# Finding the square that refutes an approximate density matrix: 6 electrons in 5 orbitals of Mn(N)H⁺

Mn(N)H⁺, linear at the metal. Bond lengths in Å: Mn–N 1.56. We keep 6 electrons in 5 localized ROHF/def2-SVP orbitals of the triplet, and freeze the other 26. Filled in the mean field: 1 = dπ(Mn), 2 = π(Mn–N). Half filled: 3 = dδ(Mn), 4 = dδ′(Mn). Empty: 5 = π*(Mn–N).

H = Σ h_pq E_pq + ½ Σ (pq|rs) (E_pq E_rs − δ_qr E_ps), where E_pq = a†_p↑ a_q↑ + a†_p↓ a_q↓. It is defined by these rounded integrals, in units of 10 millihartree, with h_pq = h_qp and (pq|rs) = (qp|rs) = (rs|pq). Any others are zero.
h11 = −404, h22 = −310, h33 = −418, h44 = −420, h55 = −365, h25 = −65
(11|11) = 76, (11|22) = 45, (11|33) = 75, (11|44) = 76, (11|55) = 64, (22|22) = 54, (22|33) = 44, (22|44) = 43, (22|55) = 50, (33|33) = 89, (33|44) = 86, (33|55) = 68, (44|44) = 90, (44|55) = 68, (55|55) = 65
(12|12) = 1, (13|13) = 3, (14|14) = 3, (15|15) = 2, (23|23) = 1, (24|24) = 1, (25|25) = 17, (34|34) = 2, (35|35) = 2, (45|45) = 3
(11|25) = 16, (22|25) = −6, (33|25) = 21, (44|25) = 21, (55|25) = 11
(12|15) = 1, (13|24) = −1, (13|45) = −1, (14|23) = 1, (14|35) = 1, (23|35) = 1, (24|45) = 1

Proved bounds are rounded outwards. Means, estimates and other approximate numbers below are rounded one at a time, so a list of them can miss its exact total in the last digit, and one that shows as zero may just be small.

Several common approximations to the lowest energy E of 6 electrons aren't the energy of any state, so they can fall below E. When one does, its one- and two-electron density matrices must give a negative mean to some operator that is really nonnegative. The aim is to find a simple one, a square |A|² = A†A, since the same squares are what a rigorous lower bound would need.

## A trial state

H is small enough to diagonalize numerically, so we use the ground state and its energy to choose a short trial state, allowing up to six configurations and 20 determinants in all. For an upper bound, mix these configurations, where |22↑↑0⟩ means a†_1↑ a†_1↓ a†_2↑ a†_2↓ a†_3↑ a†_4↑ acting on the vacuum, and so on:
φ1 = |22↑↑0⟩
φ2 = |20↑↑2⟩
φ3 = |2↑↑↓↑⟩ + |2↑↓↑↑⟩ − 2|2↓↑↑↑⟩
φ4 = |02↑↑2⟩
φ5 = |↑↑220⟩
φ6 = |↑202↑⟩
The determinant |22↑↑0⟩ has the energy −2·404 − 2·310 − 418 − 420 + 76 + 54 + 4·45 + 2·75 + 2·76 + 2·44 + 2·43 + 86 − 2·1 − 3 − 3 − 1 − 1 − 2 = −1406. By the Slater–Condon rules, the lower triangle of ⟨φi|H + 1406|φj⟩ is
φ1: 0
φ2: 17, 70
φ3: −2, 40, 121
φ4: 2, 1, −2, 26
φ5: −2, 0, 2, 0, 47
φ6: 1, 0, −3, 1, −1, 7
Take ψ = 100 φ1 − 27 φ2 + 8 φ3 − 5 φ4 + 3 φ5 − 6 φ6. Then ⟨ψ|H + 1406|ψ⟩ = −55671 and ⟨ψ|ψ⟩ = 11183, so E ≤ −1406 − 55671/11183 ≤ −1410.97.

## Three approximations

For each excited configuration φk, let v be its matrix element with φ1, d its diagonal element in the matrix above, and s = ⟨φk|φk⟩. Second-order (Epstein–Nesbet) perturbation theory gives it the amplitude −v/d and lowers the energy by v²/d. Treating the excitations as independent solves each 2 × 2 problem with φ1 exactly, which lowers the energy by √((d/2s)² + v²/s) − d/2s. The coupled electron pair approximation CEPA(0) keeps the couplings between the excitations, and solves Σ_l K_kl t_l = −v_k, with K the excited configurations' block of the matrix above. Each excitation then lowers the energy by −v t. We confine all three methods to these configurations, which we picked from the single and double excitations of φ1 in the ground state.

| configuration | v | d | s | second order | independent | CEPA(0) t | −v t |
| --- | --- | --- | --- | --- | --- | --- | --- |
| φ2 | 17 | 70 | 1 | 4.129 | 3.910 | −0.307675 | 5.230 |
| φ3 | −2 | 121 | 6 | 0.033 | 0.033 | 0.115 | 0.230 |
| φ4 | 2 | 26 | 1 | 0.154 | 0.153 | −0.053 | 0.106 |
| φ5 | −2 | 47 | 1 | 0.085 | 0.085 | 0.036 | 0.072 |
| φ6 | 1 | 7 | 1 | 0.143 | 0.140 | −0.081 | 0.081 |

The energies are about −1410.54 from second-order perturbation theory, −1410.32 from independent excitations and −1411.72 from CEPA(0). Diagonalizing gives E ≈ −1411.01 (computed, not proved), so one of them is too low. Consider CEPA(0).

## Its density matrices

The linear equations make ⟨u|H − E₁|u⟩ stationary, for u = φ1 + Σ t φ and E₁ the energy of φ1, and its value is then Σ v t. So the method's energy is Σ w ⟨u|H|u⟩ for these unnormalized vectors u and weights w, with the amplitudes rounded:
u1 = φ1 − 0.308 φ2 + 0.115 φ3 − 0.053 φ4 + 0.036 φ5 − 0.081 φ6, with w = 1
u2 = φ1, with w = −0.18488
The last weight makes Σ w ⟨u|u⟩ = 1. With these rounded amplitudes, taking the means of all one- and two-electron operators by the same rule gives the energy −1411.72 and the occupations (1.987, 1.730, 0.995, 1.008, 0.281), after rounding. Only φ1 has a negative weight. So a square can be negative only if it is smaller on u1 than on φ1, for their lengths.

## The search

Let P_pp = a_p↓ a_p↑ and P_pq = a_q↓ a_p↑ + a_p↓ a_q↑ remove singlet pairs, let R_pq = (√2 a_q↑ a_p↑, a_q↓ a_p↑ + a_q↑ a_p↓, √2 a_q↓ a_p↓) remove a triplet pair, and let S_pq = ½ a_p† σ a_q, with σ the Pauli matrices. Write P12 for P_pq with p = 1 and q = 2, and so on, and sum a vector's square over its components. Squares of the P and R make up the D condition, those of their adjoints the Q condition, and those of the E and S the G condition. In each of the six types P, R, P†, R†, E and S, start from an operator A that annihilates φ1, and an operator B that takes φ1, or another configuration, to the same place as A takes an excited configuration. The mean of |A + cB|² is least at c = −⟨A†B⟩/⟨B†B⟩, where it is ⟨A†A⟩ − ⟨A†B⟩²/⟨B†B⟩. To find such pairs, compute these means for every A that annihilates φ1 and every B of its type that doesn't, apart from the E_pp and S_pp.

Of the 42 pairs with |⟨A†B⟩| > 0.02 and ⟨B†B⟩ > 0.1, the table has the eight with the largest ⟨A†B⟩²/⟨B†B⟩, taking at most two of each type.

| A | B | ⟨A†A⟩ | ⟨A†B⟩ | ⟨B†B⟩ | least mean |
| --- | --- | --- | --- | --- | --- |
| P55 | P22 | 0.0977 | −0.3080 | 0.8245 | −0.0174 |
| R35 | R23 | 0.4385 | −0.5396 | 2.4973 | 0.3219 |
| R45 | R24 | 0.4582 | −0.5396 | 2.5367 | 0.3434 |
| P23† | P35† | 0.2139 | −0.3804 | 0.8349 | 0.0406 |
| P24† | P45† | 0.2139 | −0.3804 | 0.8283 | 0.0392 |
| E23 | E53 | 0.2152 | −0.3804 | 0.8309 | 0.0410 |
| E25 | E52 | 0.2426 | −0.6160 | 1.6910 | 0.0182 |
| S25 | S52 | 0.16875 | 0.46200 | 1.25502 | −0.0013 |

An operator can take part in several excitations, and then it needs a partner for each. So in each type, take up to ten operators from the leading pairs, and try every set of two to four of them that has an A and a B and is connected by means above 0.02 in size. The best set is the one whose matrix of means ⟨X†Y⟩ has the lowest eigenvalue, after a penalty for each extra operator. Of the 43 sets tried, here is the best in each type, unless it has only two operators, with the lower triangle of its matrix of means.

For removing a singlet pair:
P55: 0.0977
P25: −0.0708, 0.0651
P22: −0.3080, 0.2300, 0.8245
Before rounding, its lowest eigenvalue is about −0.0214.

For adding a singlet pair:
P22†: 0.0949
P25†: 0.0708, 0.0542
P55†: −0.3080, −0.2300, 0.8164
Before rounding, its lowest eigenvalue is about −0.0270.

## A negative square

Among the best sets of each type, the most negative eigenvalue is about −0.0270, and comes from adding a singlet pair. Rounding its eigenvector gives the square
|P22† + 0.71 P25† + 0.56 P55†|²
Its matrix elements ⟨u|·|u⟩ in u1 and u2 are about 0.00893 and 0.31360. With their weights these add up to about −0.04905, and exact arithmetic confirms that the sum is negative. In ψ, which is a real state, the same square has the mean 0.02848.

## Result

So it is proved that no state, pure or mixed, has these density matrices: they break the Q condition. The lowest eigenvalues of the whole D, Q and G matrices, in these operators, are about −0.0232, −0.0275 and −0.0465. Imposing all three conditions and minimizing gives a lower bound of about −1411.85 (computed, not proved), which is 0.13 below the approximate energy. So these squares rule out the method's density matrices, but this bound doesn't rule out its energy.

# The same method for one N–N σ bond and two lone pairs of hydrazine

Hydrazine (H₄N₂, SMILES NN, with its heavy atoms numbered from the left). Bond lengths in Å: N1–N2 1.43. We keep 6 electrons in 4 localized RHF/cc-pVDZ orbitals, and freeze the other 12. Filled in the mean field: 1 = σ(N1–N2), 2 = sp(N1), 3 = sp(N2). Empty: 4 = σ*(N1–N2).

H = Σ h_pq E_pq + ½ Σ (pq|rs) (E_pq E_rs − δ_qr E_ps), where E_pq = a†_p↑ a_q↑ + a†_p↓ a_q↓. It is defined by these rounded integrals, in units of 10 millihartree, with h_pq = h_qp and (pq|rs) = (qp|rs) = (rs|pq). Any others are zero.
h11 = −355, h22 = −278, h33 = −278, h44 = −266, h12 = −15, h13 = −15, h24 = −11, h34 = 11
(11|11) = 76, (11|22) = 51, (11|33) = 51, (11|44) = 70, (22|22) = 73, (22|33) = 30, (22|44) = 52, (33|33) = 73, (33|44) = 52, (44|44) = 70
(12|12) = 3, (13|13) = 3, (14|14) = 19, (24|24) = 3, (34|34) = 3
(11|12) = 2, (11|13) = 2, (11|24) = 3, (11|34) = −3, (22|12) = 3, (22|14) = 14, (22|24) = 1, (22|34) = −2, (33|13) = 3, (33|14) = −14, (33|24) = 2, (33|34) = −1, (44|12) = 1, (44|13) = 1, (44|24) = 3, (44|34) = −3
(12|14) = 1, (12|24) = 3, (13|14) = −1, (13|34) = −3, (14|24) = −1, (14|34) = −1

Several common approximations to the lowest energy E of 6 electrons aren't the energy of any state, so they can fall below E.

## A trial state

H is small enough to diagonalize numerically, so we use the ground state and its energy to choose a short trial state, allowing up to six configurations and 20 determinants in all. For an upper bound, mix these configurations, where |↑2↓2⟩ means a†_1↑ a†_2↑ a†_2↓ a†_3↓ a†_4↑ a†_4↓ acting on the vacuum, and so on:
φ1 = |2220⟩
φ2 = |0222⟩
φ3 = |↑2↓2⟩ − |↓2↑2⟩ + |↑↓22⟩ − |↓↑22⟩
φ4 = |2202⟩ + |2022⟩
φ5 = |22↑↓⟩ − |22↓↑⟩ − |2↑2↓⟩ + |2↓2↑⟩
The determinant |2220⟩ has the energy −2·355 − 2·278 − 2·278 + 76 + 73 + 73 + 4·51 + 4·51 + 4·30 − 2·3 − 2·3 = −1084. By the Slater–Condon rules, the lower triangle of ⟨φi|H + 1084|φj⟩ is
φ1: 0
φ2: 19, 180
φ3: 4, −36, 572
φ4: 6, 6, −40, 294
φ5: 4, 4, −68, −4, 228
Take ψ = 100 φ1 − 11 φ2 − 2 φ3 − 2 φ4 − 2 φ5. Then ⟨ψ|H + 1084|ψ⟩ = −23284 and ⟨ψ|ψ⟩ = 10161, so E ≤ −1084 − 23284/10161 ≤ −1086.29.

## Three approximations

| configuration | v | d | s | second order | independent | CEPA(0) t | −v t |
| --- | --- | --- | --- | --- | --- | --- | --- |
| φ2 | 19 | 180 | 1 | 2.006 | 1.984 | −0.10794 | 2.051 |
| φ3 | 4 | 572 | 4 | 0.028 | 0.028 | −0.0178 | 0.071 |
| φ4 | 6 | 294 | 2 | 0.122 | 0.122 | −0.0209 | 0.125 |
| φ5 | 4 | 228 | 4 | 0.070 | 0.070 | −0.0213 | 0.085 |

The energies are about −1086.23 from second-order perturbation theory, −1086.20 from independent excitations and −1086.33 from CEPA(0). Diagonalizing gives E ≈ −1086.30 (computed, not proved), so one of them is too low. Consider CEPA(0).

## Its density matrices

The linear equations make ⟨u|H − E₁|u⟩ stationary, for u = φ1 + Σ t φ and E₁ the energy of φ1, and its value is then Σ v t. So the method's energy is Σ w ⟨u|H|u⟩ for these unnormalized vectors u and weights w, with the amplitudes rounded:
u1 = φ1 − 0.108 φ2 − 0.018 φ3 − 0.021 φ4 − 0.021 φ5, with w = 1
u2 = φ1, with w = −0.015606
With these rounded amplitudes, taking the means of all one- and two-electron operators by the same rule gives the energy −1086.33 and the occupations (1.975, 1.998, 1.998, 0.029), after rounding. Only φ1 has a negative weight. So a square can be negative only if it is smaller on u1 than on φ1, for their lengths.

## The search

Of the 44 pairs with |⟨A†B⟩| > 0.02 and ⟨B†B⟩ > 0.1, the table has the eight with the largest ⟨A†B⟩²/⟨B†B⟩, taking at most two of each type.

| A | B | ⟨A†A⟩ | ⟨A†B⟩ | ⟨B†B⟩ | least mean |
| --- | --- | --- | --- | --- | --- |
| P24 | P22 | 0.0288 | 0.0420 | 0.9980 | 0.0270 |
| P44 | P11 | 0.0138 | −0.1080 | 0.9870 | 0.0020 |
| R14 | R12 | 0.0145 | 0.1234 | 5.9189 | 0.0119 |
| R14 | R13 | 0.0145 | −0.1234 | 5.9189 | 0.0119 |
| P11† | P44† | 0.01166 | −0.10800 | 0.98439 | −0.0002 |
| P24† | P44† | 0.0018 | −0.0420 | 0.9844 | 0.0000 |
| E14 | E41 | 0.0246 | −0.2160 | 1.9706 | 0.0009 |
| S14 | S41 | 0.0185 | 0.1620 | 1.4779 | 0.0007 |

Of the 261 sets tried, here is the best in each type, unless it has only two operators, with the lower triangle of its matrix of means.

For removing a singlet pair:
P44: 0.0138
P11: −0.1080, 0.9870
P12: 0.0360, 0.0008, 1.9743
P13: 0.0360, 0.0008, 0.0015, 1.9743
Before rounding, its lowest eigenvalue is about 0.0007.

For moving an electron:
E14: 0.0246
E41: −0.2160, 1.9706
E42: 0.0360, 0.0000, 1.9714
E43: 0.0360, 0.0000, −0.0009, 1.9714
Before rounding, its lowest eigenvalue is about −0.0004.

For moving an electron with a spin matrix:
S14: 0.0185
S41: 0.1620, 1.4779
S42: −0.0270, 0.0000, 1.4773
S43: −0.0270, 0.0000, 0.0007, 1.4773
Before rounding, its lowest eigenvalue is about −0.0003.

## A negative square

Among the best sets of each type, the most negative eigenvalue is about −0.0004, and comes from moving an electron. Rounding its eigenvector gives the square
|E14 + 0.11 E41 − 0.02 E42 − 0.02 E43|²
Its matrix elements ⟨u|·|u⟩ in u1 and u2 are about 0.000047 and 0.025800. With their weights these add up to about −0.00036, and exact arithmetic confirms that the sum is negative. In ψ, which is a real state, the same square has the mean 0.00002.

## Result

So it is proved that no state, pure or mixed, has these density matrices: they break the G condition. The lowest eigenvalues of the whole D, Q and G matrices, in these operators, are about −0.0002, −0.0003 and −0.0004. Imposing all three conditions and minimizing gives a lower bound of about −1086.30 (computed, not proved), which rules out the approximate energy too, by 0.03.

# The same method for one N–N σ bond and two lone pairs of hydrazine with its N1–N2 bond stretched to 2.05 Å

Hydrazine (H₄N₂, SMILES NN, with its heavy atoms numbered from the left), with its N1–N2 bond stretched from 1.43 to 2.05 Å. We keep 6 electrons in 4 localized RHF/cc-pVDZ orbitals, and freeze the other 12. Filled in the mean field: 1 = σ(N1–N2), 2 = sp(N1), 3 = sp(N2). Empty: 4 = σ*(N1–N2).

H = Σ h_pq E_pq + ½ Σ (pq|rs) (E_pq E_rs − δ_qr E_ps), where E_pq = a†_p↑ a_q↑ + a†_p↓ a_q↓. It is defined by these rounded integrals, in units of 10 millihartree, with h_pq = h_qp and (pq|rs) = (qp|rs) = (rs|pq). Any others are zero.
h11 = −261, h22 = −259, h33 = −259, h44 = −248, h12 = −13, h13 = −13, h24 = −10, h34 = 10
(11|11) = 51, (11|22) = 43, (11|33) = 43, (11|44) = 52, (22|22) = 76, (22|33) = 24, (22|44) = 47, (33|33) = 76, (33|44) = 47, (44|44) = 57
(12|12) = 3, (13|13) = 3, (14|14) = 19, (24|24) = 4, (34|34) = 4
(11|12) = 2, (11|13) = 2, (11|24) = 3, (11|34) = −3, (22|12) = 1, (22|13) = 1, (22|14) = 17, (22|24) = 1, (22|34) = −2, (33|12) = 1, (33|13) = 1, (33|14) = −17, (33|24) = 2, (33|34) = −1, (44|12) = 2, (44|13) = 2, (44|24) = 2, (44|34) = −2
(12|24) = 3, (13|34) = −3

Several common approximations to the lowest energy E of 6 electrons aren't the energy of any state, so they can fall below E.

## A trial state

H is small enough to diagonalize numerically, so we use the ground state and its energy to choose a short trial state, allowing up to six configurations and 20 determinants in all. For an upper bound, mix these configurations, where |↑↓22⟩ means a†_1↑ a†_2↓ a†_3↑ a†_3↓ a†_4↑ a†_4↓ acting on the vacuum, and so on:
φ1 = |2220⟩
φ2 = |0222⟩
φ3 = |2202⟩ + |2022⟩
φ4 = |↑2↓2⟩ − |↓2↑2⟩ + |↑↓22⟩ − |↓↑22⟩
The determinant |2220⟩ has the energy −2·261 − 2·259 − 2·259 + 51 + 76 + 76 + 4·43 + 4·43 + 4·24 − 2·3 − 2·3 = −927. By the Slater–Condon rules, the lower triangle of ⟨φi|H + 927|φj⟩ is
φ1: 0
φ2: 19, 60
φ3: 8, 6, 182
φ4: 0, −24, −20, 232
Take ψ = 100 φ1 − 30 φ2 − 4 φ3 − 3 φ4. Then ⟨ψ|H + 927|ψ⟩ = −64760 and ⟨ψ|ψ⟩ = 10968, so E ≤ −927 − 64760/10968 ≤ −932.90.

## Three approximations

| configuration | v | d | s | second order | independent | CEPA(0) t | −v t |
| --- | --- | --- | --- | --- | --- | --- | --- |
| φ2 | 19 | 60 | 1 | 6.02 | 5.51 | −0.328 | 6.23 |
| φ3 | 8 | 182 | 2 | 0.35 | 0.35 | −0.037 | 0.30 |
| φ4 | 0 | 232 | 4 | 0.00 | 0.00 | −0.037 | 0.00 |

The energies are about −933.37 from second-order perturbation theory, −932.86 from independent excitations and −933.53 from CEPA(0). Diagonalizing gives E ≈ −932.93 (computed, not proved), so two of them are too low. Consider CEPA(0).

## Its density matrices

The linear equations make ⟨u|H − E₁|u⟩ stationary, for u = φ1 + Σ t φ and E₁ the energy of φ1, and its value is then Σ v t. So the method's energy is Σ w ⟨u|H|u⟩ for these unnormalized vectors u and weights w, with the amplitudes rounded:
u1 = φ1 − 0.328 φ2 − 0.037 φ3 − 0.037 φ4, with w = 1
u2 = φ1, with w = −0.115798
With these rounded amplitudes, taking the means of all one- and two-electron operators by the same rule gives the energy −933.53 and the occupations (1.779, 1.995, 1.995, 0.232), after rounding. Only φ1 has a negative weight. So a square can be negative only if it is smaller on u1 than on φ1, for their lengths.

## The search

Of the 24 pairs with |⟨A†B⟩| > 0.02 and ⟨B†B⟩ > 0.1, the table has the eight with the largest ⟨A†B⟩²/⟨B†B⟩, taking at most two of each type.

| A | B | ⟨A†A⟩ | ⟨A†B⟩ | ⟨B†B⟩ | least mean |
| --- | --- | --- | --- | --- | --- |
| P44 | P11 | 0.1158 | −0.3280 | 0.8869 | −0.0055 |
| P44 | P12 | 0.1158 | 0.0740 | 1.7794 | 0.1127 |
| P11† | P44† | 0.1076 | −0.3280 | 0.8842 | −0.0141 |
| P12† | P44† | 0.0055 | 0.0740 | 0.8842 | −0.0007 |
| E14 | E41 | 0.2206 | −0.6560 | 1.7684 | −0.0227 |
| E14 | E42 | 0.2206 | 0.0740 | 1.7684 | 0.2175 |
| S14 | S41 | 0.1655 | 0.4920 | 1.3263 | −0.0170 |
| S14 | S42 | 0.1655 | −0.0555 | 1.3263 | 0.1632 |

Of the 112 sets tried, here is the best in each type, unless it has only two operators, with the lower triangle of its matrix of means.

For removing a singlet pair:
P44: 0.1158
P11: −0.3280, 0.8869
P12: 0.0740, 0.0027, 1.7794
P13: 0.0740, 0.0027, 0.0027, 1.7794
Before rounding, its lowest eigenvalue is about −0.0104.

## A negative square

Among the best sets of each type, the most negative eigenvalue is about −0.0200, and comes from moving an electron. Rounding its eigenvector gives the square
|E14 + 0.37 E41|²
Its matrix elements ⟨u|·|u⟩ in u1 and u2 are about 0.009004 and 0.273800. With their weights these add up to about −0.02270, and exact arithmetic confirms that the sum is negative. In ψ, which is a real state, the same square has the mean 0.01222.

## Result

So it is proved that no state, pure or mixed, has these density matrices: they break the G condition. The lowest eigenvalues of the whole D, Q and G matrices, in these operators, are about −0.0123, −0.0138 and −0.0260. Imposing all three conditions and minimizing gives a lower bound of about −932.93 (computed, not proved), which rules out the approximate energy too, by 0.60.

# The same method for 7 electrons in 5 orbitals of the radical C=[C]O

The radical C₂H₃O (SMILES C=[C]O, with its heavy atoms numbered from the left). Bond lengths in Å: C1–C2 1.30. We keep 7 electrons in 5 localized ROHF/cc-pVDZ orbitals of the doublet, and freeze the other 16. Filled in the mean field: 1 = sp(O), 2 = p(O), 3 = π(C1–C2). Half filled: 4 = sp(C2). Empty: 5 = π*(C1–C2). Only the repulsion integrals that round to at least 20 millihartree in size are kept, and the mean field of the others is included in h.

H = Σ h_pq E_pq + ½ Σ (pq|rs) (E_pq E_rs − δ_qr E_ps), where E_pq = a†_p↑ a_q↑ + a†_p↓ a_q↓. It is defined by these rounded integrals, in units of 10 millihartree, with h_pq = h_qp and (pq|rs) = (qp|rs) = (rs|pq). Any others are zero.
h11 = −374, h22 = −346, h33 = −226, h44 = −252, h55 = −217, h13 = −4, h14 = 12, h15 = −9, h23 = −9, h24 = −10, h25 = −19, h34 = −2, h35 = 35, h45 = −2
(11|11) = 87, (11|22) = 68, (11|33) = 24, (11|44) = 33, (11|55) = 30, (22|22) = 73, (22|33) = 27, (22|44) = 35, (22|55) = 33, (33|33) = 46, (33|44) = 39, (33|55) = 46, (44|44) = 59, (44|55) = 45, (55|55) = 50
(12|12) = 8, (24|24) = 2, (25|25) = 3, (34|34) = 2, (35|35) = 13, (45|45) = 3
(11|14) = −6, (11|15) = 4, (11|24) = 6, (11|25) = 10, (11|35) = −6, (22|14) = −4, (22|15) = 3, (22|24) = 5, (22|25) = 9, (22|35) = −7, (22|45) = 2, (33|24) = −2, (33|25) = −4, (44|14) = 2, (44|23) = 2, (44|24) = −4, (44|25) = −2, (44|34) = 2, (44|35) = −10, (55|24) = −2, (55|25) = −3, (55|35) = −3
(12|15) = 2, (23|35) = −2, (24|25) = 2, (34|45) = −2

Several common approximations to the lowest energy E of 7 electrons aren't the energy of any state, so they can fall below E.

## A trial state

H is small enough to diagonalize numerically, so we use the ground state and its energy to choose a short trial state, allowing up to six configurations and 20 determinants in all. For an upper bound, mix these configurations, where |222↑0⟩ means a†_1↑ a†_1↓ a†_2↑ a†_2↓ a†_3↑ a†_3↓ a†_4↑ acting on the vacuum, and so on:
φ1 = |222↑0⟩
φ2 = |220↑2⟩
φ3 = |22↑↑↓⟩ − 2|22↑↓↑⟩ + |22↓↑↑⟩
φ4 = |202↑2⟩
φ5 = |2↑↓↑2⟩ − |2↓↑↑2⟩
φ6 = |2022↑⟩
The determinant |222↑0⟩ has the energy −2·374 − 2·346 − 2·226 − 252 + 87 + 73 + 46 + 4·68 + 4·24 + 2·33 + 4·27 + 2·35 + 2·39 − 2·8 − 2 − 2 = −1268. By the Slater–Condon rules, the lower triangle of ⟨φi|H + 1268|φj⟩ is
φ1: 0
φ2: 13, 75
φ3: 6, −6, 165
φ4: 3, 0, 0, 168
φ5: 0, −14, 0, −14, 178
φ6: −2, 0, 0, 2, 0, 145
Take ψ = 100 φ1 − 17 φ2 − 4 φ3 − 2 φ4 − φ5 + φ6. Then ⟨ψ|H + 1268|ψ⟩ = −26646 and ⟨ψ|ψ⟩ = 10392, so E ≤ −1268 − 26646/10392 ≤ −1270.56.

## Three approximations

| configuration | v | d | s | second order | independent | CEPA(0) t | −v t |
| --- | --- | --- | --- | --- | --- | --- | --- |
| φ2 | 13 | 75 | 1 | 2.253 | 2.189 | −0.1797 | 2.336 |
| φ3 | 6 | 165 | 6 | 0.218 | 0.216 | −0.0429 | 0.257 |
| φ4 | 3 | 168 | 1 | 0.054 | 0.054 | −0.0193 | 0.058 |
| φ5 | 0 | 178 | 2 | 0.000 | 0.000 | −0.016 | 0.000 |
| φ6 | −2 | 145 | 1 | 0.028 | 0.028 | 0.014 | 0.028 |

The energies are about −1270.55 from second-order perturbation theory, −1270.49 from independent excitations and −1270.68 from CEPA(0). Diagonalizing gives E ≈ −1270.65 (computed, not proved), so one of them is too low. Consider CEPA(0).

## Its density matrices

The linear equations make ⟨u|H − E₁|u⟩ stationary, for u = φ1 + Σ t φ and E₁ the energy of φ1, and its value is then Σ v t. So the method's energy is Σ w ⟨u|H|u⟩ for these unnormalized vectors u and weights w, with the amplitudes rounded:
u1 = φ1 − 0.18 φ2 − 0.043 φ3 − 0.019 φ4 − 0.016 φ5 + 0.014 φ6, with w = 1
u2 = φ1, with w = −0.044563
With these rounded amplitudes, taking the means of all one- and two-electron operators by the same rule gives the energy −1270.68 and the occupations (2.000, 1.998, 1.924, 1.000, 0.078), after rounding. Only φ1 has a negative weight. So a square can be negative only if it is smaller on u1 than on φ1, for their lengths.

## The search

Of the 20 pairs with |⟨A†B⟩| > 0.02 and ⟨B†B⟩ > 0.1, the table has the eight with the largest ⟨A†B⟩²/⟨B†B⟩, taking at most two of each type.

| A | B | ⟨A†A⟩ | ⟨A†B⟩ | ⟨B†B⟩ | least mean |
| --- | --- | --- | --- | --- | --- |
| P45 | P34 | 0.0501 | 0.1522 | 0.9731 | 0.0263 |
| P55 | P33 | 0.0333 | −0.1800 | 0.9560 | −0.0006 |
| P33† | P55† | 0.0324 | −0.1800 | 0.9554 | −0.0015 |
| P34† | P45† | 0.0493 | 0.1522 | 0.9721 | 0.0255 |
| R34† | R45† | 0.1035 | 0.1522 | 2.8719 | 0.0954 |
| E34 | E54 | 0.0493 | 0.1522 | 0.9723 | 0.0255 |
| E35 | E53 | 0.0653 | −0.3600 | 1.9111 | −0.0025 |
| S35 | S53 | 0.05453 | 0.27000 | 1.43885 | 0.0039 |

Of the 32 sets tried, here is the best in each type, unless it has only two operators, with the lower triangle of its matrix of means.

For removing a singlet pair:
P55: 0.0333
P33: −0.1800, 0.9560
P23: 0.0320, 0.0006, 1.9230
Before rounding, its lowest eigenvalue is about −0.0011.

For moving an electron with a spin matrix:
S25: 0.0011
S52: 0.0285, 1.4415
S53: −0.0240, 0.0000, 1.4388
Before rounding, its lowest eigenvalue is about 0.0001.

## A negative square

Among the best sets of each type, the most negative eigenvalue is about −0.0024, and comes from moving an electron. Rounding its eigenvector gives the square
|E35 + 0.19 E53|²
Its matrix elements ⟨u|·|u⟩ in u1 and u2 are about 0.00072 and 0.07220. With their weights these add up to about −0.00250, and exact arithmetic confirms that the sum is negative. In ψ, which is a real state, the same square has the mean 0.00097.

## Result

So it is proved that no state, pure or mixed, has these density matrices: they break the G condition. The lowest eigenvalues of the whole D, Q and G matrices, in these operators, are about −0.0014, −0.0015 and −0.0030. Imposing all three conditions and minimizing gives a lower bound of about −1270.81 (computed, not proved), which is 0.13 below the approximate energy. So these squares rule out the method's density matrices, but this bound doesn't rule out its energy.

# The same method for 8 electrons in 6 orbitals of the guanidinium ion

The guanidinium ion (CH₆N₃⁺, SMILES NC(N)=[NH2+], with its heavy atoms numbered from the left). Bond lengths in Å: N1–C, C–N4 1.33; N1–H5, N1–H6 1.01. We keep 8 electrons in 6 localized RHF/6-31G* orbitals, and freeze the other 24. Filled in the mean field: 1 = σ(N1–H5), 2 = σ(N1–H6), 3 = π(N1–C), 4 = π(C–N4). Empty: 5 = σ*(N1–H5), 6 = σ*(N1–H6). Only the repulsion integrals that round to at least 20 millihartree in size are kept, and the mean field of the others is included in h.

H = Σ h_pq E_pq + ½ Σ (pq|rs) (E_pq E_rs − δ_qr E_ps), where E_pq = a†_p↑ a_q↑ + a†_p↓ a_q↓. It is defined by these rounded integrals, in units of 10 millihartree, with h_pq = h_qp and (pq|rs) = (qp|rs) = (rs|pq). Any others are zero.
h11 = −427, h22 = −421, h33 = −384, h44 = −263, h55 = −305, h66 = −300, h12 = −17, h15 = −51, h16 = −6, h25 = −6, h26 = −57, h34 = −6, h56 = −2
(11|11) = 78, (11|22) = 48, (11|33) = 54, (11|44) = 22, (11|55) = 69, (11|66) = 45, (22|22) = 78, (22|33) = 54, (22|44) = 20, (22|55) = 45, (22|66) = 69, (33|33) = 60, (33|44) = 25, (33|55) = 48, (33|66) = 48, (44|44) = 60, (44|55) = 21, (44|66) = 19, (55|55) = 68, (55|66) = 41, (66|66) = 68
(12|12) = 2, (13|13) = 4, (15|15) = 17, (16|16) = 2, (23|23) = 4, (25|25) = 2, (26|26) = 17, (35|35) = 2, (36|36) = 2, (56|56) = 2
(11|12) = 2, (11|15) = 6, (11|25) = 3, (11|26) = 12, (22|12) = 2, (22|15) = 12, (22|16) = 3, (22|26) = 6, (33|15) = 13, (33|26) = 13, (33|56) = −2, (44|26) = 3, (55|25) = 2, (55|26) = 11, (66|15) = 11, (66|16) = 2
(12|16) = 2, (12|25) = 2, (13|23) = 2, (13|35) = 2, (15|26) = 5, (16|56) = 2, (23|36) = 2, (25|56) = 2

Several common approximations to the lowest energy E of 8 electrons aren't the energy of any state, so they can fall below E.

## A trial state

H is small enough to diagonalize numerically, so we use the ground state and its energy to choose a short trial state, allowing up to six configurations and 20 determinants in all. For an upper bound, mix these configurations, where |2↑220↓⟩ means a†_1↑ a†_1↓ a†_2↑ a†_3↑ a†_3↓ a†_4↑ a†_4↓ a†_6↓ acting on the vacuum, and so on:
φ1 = |222200⟩
φ2 = |202202⟩
φ3 = |022220⟩
φ4 = |↑↑22↓↓⟩ − |↑↓22↓↑⟩ − |↓↑22↑↓⟩ + |↓↓22↑↑⟩
φ5 = |2↑220↓⟩ − |2↓220↑⟩
φ6 = |↑222↓0⟩ − |↓222↑0⟩
The determinant |222200⟩ has the energy −2·427 − 2·421 − 2·384 − 2·263 + 78 + 78 + 60 + 60 + 4·48 + 4·54 + 4·22 + 4·54 + 4·20 + 4·25 − 2·2 − 2·4 − 2·4 = −1842. By the Slater–Condon rules, the lower triangle of ⟨φi|H + 1842|φj⟩ is
φ1: 0
φ2: 17, 196
φ3: 17, 0, 198
φ4: −20, −20, −20, 888
φ5: 2, −10, 0, 0, 222
φ6: 2, 0, −10, 0, 20, 224
Take ψ = 100 φ1 − 8 φ2 − 8 φ3 + 2 φ4 − φ5 − φ6. Then ⟨ψ|H + 1842|ψ⟩ = −32986 and ⟨ψ|ψ⟩ = 10148, so E ≤ −1842 − 32986/10148 ≤ −1845.25.

## Three approximations

| configuration | v | d | s | second order | independent | CEPA(0) t | −v t |
| --- | --- | --- | --- | --- | --- | --- | --- |
| φ2 | 17 | 196 | 1 | 1.474 | 1.464 | −0.0854 | 1.452 |
| φ3 | 17 | 198 | 1 | 1.460 | 1.449 | −0.0845587 | 1.437 |
| φ4 | −20 | 888 | 4 | 0.450 | 0.450 | 0.0187 | 0.374 |
| φ5 | 2 | 222 | 2 | 0.018 | 0.018 | −0.012 | 0.024 |
| φ6 | 2 | 224 | 2 | 0.018 | 0.018 | −0.0116 | 0.023 |

The energies are about −1845.42 from second-order perturbation theory, −1845.40 from independent excitations and −1845.31 from CEPA(0). Diagonalizing gives E ≈ −1845.39 (computed, not proved), so two of them are too low. Consider second-order perturbation theory.

## Its density matrices

For u = φ1 + t φk, and E₁ the energy of φ1, ⟨u|H − E₁|u⟩ is 2tv + t²d, which is −v²/d at t = −v/d. So the method's energy is Σ w ⟨u|H|u⟩ for these unnormalized vectors u and weights w, with the amplitudes rounded:
u1 = φ1 − 0.087 φ2, with w = 1
u2 = φ1 − 0.086 φ3, with w = 1
u3 = φ1 + 0.023 φ4, with w = 1
u4 = φ1 − 0.009 φ5, with w = 1
u5 = φ1 − 0.009 φ6, with w = 1
u6 = φ1, with w = −4.017405
With these rounded amplitudes, taking the means of all one- and two-electron operators by the same rule gives the energy −1845.42 and the occupations (1.983, 1.983, 2.000, 2.000, 0.017, 0.017), after rounding. Only φ1 has a negative weight. So a square can be negative only if it is smaller on the other vectors, taken together, than on φ1, for their lengths.

## The search

Of the 26 pairs with |⟨A†B⟩| > 0.02 and ⟨B†B⟩ > 0.1, the table has the eight with the largest ⟨A†B⟩²/⟨B†B⟩, taking at most two of each type.

| A | B | ⟨A†A⟩ | ⟨A†B⟩ | ⟨B†B⟩ | least mean |
| --- | --- | --- | --- | --- | --- |
| P55 | P11 | 0.0074 | −0.0860 | 0.9903 | −0.0001 |
| P66 | P22 | 0.00757 | −0.08700 | 0.99015 | −0.0001 |
| P11† | P55† | 0.0074 | −0.0860 | 0.9903 | −0.0001 |
| P22† | P66† | 0.00757 | −0.08700 | 0.99015 | −0.0001 |
| E15 | E51 | 0.0193 | −0.1720 | 1.9852 | 0.0044 |
| E26 | E62 | 0.0197 | −0.1740 | 1.9849 | 0.0044 |
| S15 | S51 | 0.0111 | 0.1290 | 1.4855 | −0.0001 |
| S26 | S62 | 0.0114 | 0.1305 | 1.4852 | −0.0001 |

Of the 38 sets tried, here is the best in each type, unless it has only two operators, with the lower triangle of its matrix of means.

For removing a triplet pair:
R16: 0.0491
R25: 0.0000, 0.0480
R56: 0.0000, 0.0000, 0.0032
R12: −0.0540, 0.0540, −0.1380, 5.8997
Before rounding, its lowest eigenvalue is about −0.0001.

For adding a triplet pair:
R12†: 0.0032
R16†: 0.0000, 0.0480
R25†: 0.0000, 0.0000, 0.0491
R56†: −0.1380, 0.0540, −0.0540, 5.8997
Before rounding, its lowest eigenvalue is about −0.0001.

For moving an electron:
E15: 0.0193
E26: 0.0000, 0.0197
E51: −0.1720, −0.0920, 1.9852
E62: −0.0920, −0.1740, 0.0000, 1.9849
Before rounding, its lowest eigenvalue is about −0.0156.

## A negative square

Among the best sets of each type, the most negative eigenvalue is about −0.0156, and comes from moving an electron. Rounding its eigenvector gives the square
|E15 + E26 + 0.13 E51 + 0.13 E62|²
Its matrix elements ⟨u|·|u⟩ in u1, u2, u3, u4, u5 and u6 are about 0.037754, 0.037922, 0.028367, 0.067935, 0.067935 and 0.067600. With their weights these add up to about −0.03166, and exact arithmetic confirms that the sum is negative. In ψ, which is a real state, the same square has the mean 0.00297.

## Result

So it is proved that no state, pure or mixed, has these density matrices: they break the G condition. The lowest eigenvalues of the whole D, Q and G matrices, in these operators, are about −0.0006, −0.0006 and −0.0165. Imposing all three conditions and minimizing gives a lower bound of about −1845.45 (computed, not proved), which is 0.03 below the approximate energy. So these squares rule out the method's density matrices, but this bound doesn't rule out its energy.